Free energy of the Ising antiferromagnet in a field on the maple-leaf lattice

The infinite maple-leaf lattice has sites A to F in each cell (x,y). The bonds are A–B, A–C, A–D, A–E(0,−1), A–F(0,−1), B–C, B–D(−1,0), B–E(−1,0), B–F(0,−1), C–D, C–E(−1,0), C–F, D–E, D–F, E–F and their translates, where a bare letter means cell 0. Each site has a spin + or −, and δᵢⱼ is 1 for equal spins and 0 otherwise, while uᵢ is 1 for + and 0 for −. The Boltzmann weight has a factor (1/2)^δᵢⱼ for each bond and 5^uᵢ for each site. Up to a shift of the energy's zero, that is H = −ΣJσᵢσⱼ − hΣσᵢ with βJ = −0.347 and βh = 0.805. Z sums these weights on a box of N sites with free boundaries. Bound p = lim (ln Z)/N, which is −βf per site.

Bounds are rounded outwards (lower ones down, upper ones up). Gaps and percentages come from the printed numbers.

Give the states +, − independent probabilities (9/14, 5/14) on every site. By Gibbs–Bogoliubov, p is at least any state's entropy plus its mean log weight, here 0.6518 + (265/196) ln(1/2) + (9/14) ln 5, so p ≥ 0.7492.

Order the sites by y, then x, then letter, and write the weight as a product of one factor W per site, which depends on that site and on a few earlier ones, its shield. Summing over the last site turns its W into a number R(shield), and so on backwards, so each site multiplies Z by between min R and max R. Moving a positive factor from some sites in one W to their translates in another leaves p unchanged, and can make R more even. Each site is numbered 0, and its shield 1, 2, … is the first k of its list, but always includes those before the semicolon, with which it interacts.
A: F(0,−1), E(0,−1); E(−1,0), D(−1,0), F(1,−1), E(1,−1), F(2,−1), F(−1,0), E(2,−1)
B: A, E(−1,0), D(−1,0), F(0,−1); F(1,−1), E(1,−1), F(−1,0), F(2,−1), E(2,−1)
C: B, A, E(−1,0); F(1,−1), E(1,−1), F(−1,0), F(2,−1), E(2,−1), F(−2,0)
D: C, A; F(1,−1), E(1,−1), F(2,−1), F(−1,0), E(−1,0), E(2,−1), F(3,−1)
E: D; F(1,−1), C, E(1,−1), F(2,−1), F(−1,0), E(−1,0), E(2,−1), F(3,−1)
F: E, D, C; F(−1,0), E(−1,0), F(2,−1), F(−2,0), F(1,−1), E(−2,0)

With nothing moved, only the sites that interact with site 0 matter.
A: W = (1/2)^(δ₀₁ + δ₀₂) · 5^u₀, so R(++) = 5/4 + 1 = 9/4, R(+−) = R(−+) = 5/2 + 1/2 = 3, R(−−) = 5 + 1/4 = 21/4.
B: W = (1/2)^(δ₀₁ + δ₀₂ + δ₀₃ + δ₀₄) · 5^u₀, so R(++++) = 5/16 + 1 = 21/16, R(+++−) = R(++−+) = R(+−++) = R(−+++) = 5/8 + 1/2 = 9/8, R(+−−−) = R(−+−−) = R(−−+−) = R(−−−+) = 5/2 + 1/8 = 21/8, R(−−−−) = 5 + 1/16 = 81/16, and otherwise R = 3/2.
C: W = (1/2)^(δ₀₁ + δ₀₂ + δ₀₃) · 5^u₀, so R(+++) = 5/8 + 1 = 13/8, R(++−) = R(+−+) = R(−++) = 5/4 + 1/2 = 7/4, R(+−−) = R(−+−) = R(−−+) = 5/2 + 1/4 = 11/4, R(−−−) = 5 + 1/8 = 41/8.
D: W = (1/2)^(δ₀₁ + δ₀₂) · 5^u₀, so R(++) = 5/4 + 1 = 9/4, R(+−) = R(−+) = 5/2 + 1/2 = 3, R(−−) = 5 + 1/4 = 21/4.
E: W = (1/2)^δ₀₁ · 5^u₀, so R(+) = 5/2 + 1 = 7/2, R(−) = 5 + 1/2 = 11/2.
F: W = (1/2)^(δ₀₁ + δ₀₂ + δ₀₃) · 5^u₀, so R(+++) = 5/8 + 1 = 13/8, R(++−) = R(+−+) = R(−++) = 5/4 + 1/2 = 7/4, R(+−−) = R(−+−) = R(−−+) = 5/2 + 1/4 = 11/4, R(−−−) = 5 + 1/8 = 41/8.
Hence 9/4 × 9/8 × 13/8 × 9/4 × 7/2 × 13/8 ≤ e^(6p) ≤ 21/4 × 81/16 × 41/8 × 21/4 × 11/2 × 41/8, and 0.660 ≤ p ≤ 1.652.

At k = 1, move factors from 1,2 of A to 0,1 of F; 1,3 of C to 0,2 of B; 2 of A to 0 of E; 1 of A to 0 of F; 1 of B to 0 of A; 3 of B to 0 of D; 4 of B to 0 of F; 1 of D to 0 of C; 3 of F to 0 of C and 2 of F to 0 of D.
A: W = (1/2)^(δ₀₁ + δ₀₂) · 5^u₀ · (4/5)^δ₁₂ · (3/2)^(−u₀ + u₁ + u₂), so R(++) = 3/2 + 9/5 = 33/10, R(+−) = R(−+) = 5/2 + 3/4 = 13/4, R(−−) = 8/3 + 1/5 = 43/15.
B: W = (1/2)^(δ₀₁ + δ₀₂ + δ₀₃ + δ₀₄) · 5^u₀ · (5/3)^δ₀₂ · (3/2)^(u₁ + u₃ + u₄), so R(++++) = 225/128 + 27/8 = 657/128, R(+++−) = R(++−+) = R(−+++) = 75/32 + 9/8 = 111/32, R(++−−) = R(−++−) = R(−+−+) = 7/2, R(+−++) = 315/64, R(+−+−) = R(+−−+) = R(−−++) = 15/4, R(+−−−) = R(−−+−) = R(−−−+) = 65/16, R(−+−−) = 103/24, R(−−−−) = 245/48.
C: W = (1/2)^(δ₀₁ + δ₀₂ + δ₀₃) · 5^u₀ · (3/5)^δ₁₃ · (2/3)^u₀ · (3/4)^u₀, so R(+++) = 3/16 + 3/5 = 63/80, R(++−) = R(−++) = 5/8 + 1/2 = 9/8, R(+−+) = 3/8 + 3/10 = 27/40, R(+−−) = R(−−+) = 5/4 + 1/4 = 3/2, R(−+−) = 3/4 + 3/20 = 9/10, R(−−−) = 3/2 + 3/40 = 63/40.
D: W = (1/2)^(δ₀₁ + δ₀₂) · 5^u₀ · (2/3)^(u₀ − u₁) · (3/4)^u₀, so R(++) = 15/16 + 3/2 = 39/16, R(+−) = 15/8 + 3/4 = 21/8, R(−+) = 5/4 + 1/2 = 7/4, R(−−) = 5/2 + 1/4 = 11/4.
E: W = (1/2)^δ₀₁ · 5^u₀ · (2/3)^u₀, so R(+) = 5/3 + 1 = 8/3, R(−) = 10/3 + 1/2 = 23/6.
F: W = (1/2)^(δ₀₁ + δ₀₂ + δ₀₃) · 5^u₀ · (5/4)^δ₀₁ · (2/3)^(2u₀) · (4/3)^(u₂ + u₃), so R(+++) = 50/81 + 16/9 = 194/81, R(++−) = R(+−+) = 25/27 + 2/3 = 43/27, R(+−−) = 25/18 + 1/4 = 59/36, R(−++) = 80/81 + 10/9 = 170/81, R(−+−) = R(−−+) = 40/27 + 5/12 = 205/108, R(−−−) = 20/9 + 5/32 = 685/288.
Hence 43/15 × 111/32 × 27/40 × 7/4 × 8/3 × 43/27 ≤ e^(6p) ≤ 33/10 × 657/128 × 63/40 × 11/4 × 23/6 × 194/81, and 0.651 ≤ p ≤ 1.086.

Next, arbitrary moved factors are optimized for each side separately, the lower one by a local search. The upper bound is then the Markov entropy decomposition, which replaces the entropy per site by that of a site given its shield. Gaps are relative to Δ = p − 0.6314, the gain over uniformly random states, which is 0.213 at the midpoint of the best bounds.
k | shield states | p ≥ | p ≤ | gap/Δ | time
1 | 42 | 0.815 | 0.883 | 32% | 0.2 s
2 | 44 | 0.816 | 0.883 | 31% | 0.1 s
3 | 56 | 0.829 | 0.857 | 13% | 0.2 s
4 | 96 | 0.8408 | 0.8465 | 2.7% | 0.2 s
5 | 192 | 0.8431 | 0.8449 | 0.85% | 0.3 s
6 | 384 | 0.84353 | 0.84437 | 0.39% | 0.5 s
7 | 768 | 0.84384 | 0.84409 | 0.12% | 1 s
8 | 1,536 | 0.843922 | 0.844006 | 0.039% | 6 s
9 | 3,072 | 0.843942 | 0.843991 | 0.023% | 19 s

The Bethe approximation, 0.8721, lies 13% of Δ above the best upper bound. At k = 6, the upper bound is 1.652 with nothing moved, 1.0475 with one-site factors, 0.84934 with pairs, 0.84458 with triples and 0.84437 with four-site factors, as with all factors.

The local distribution that attains the k = 9 upper bound has, uncertified, ⟨δᵢⱼ⟩ = 0.435 and ⟨uᵢ⟩ = 0.628, against 0.541 and 0.643 in the product state. With the weight 5^(uᵢ) changed to w^(uᵢ), w = 250/51 gives p ≤ 0.831575 and w = 51/10 gives p ≤ 0.856437. As p is convex in ln w, with slope ⟨uᵢ⟩, chords to p ≥ 0.843942 prove 0.6245 ≤ ⟨uᵢ⟩ ≤ 0.6310, averaged over sites.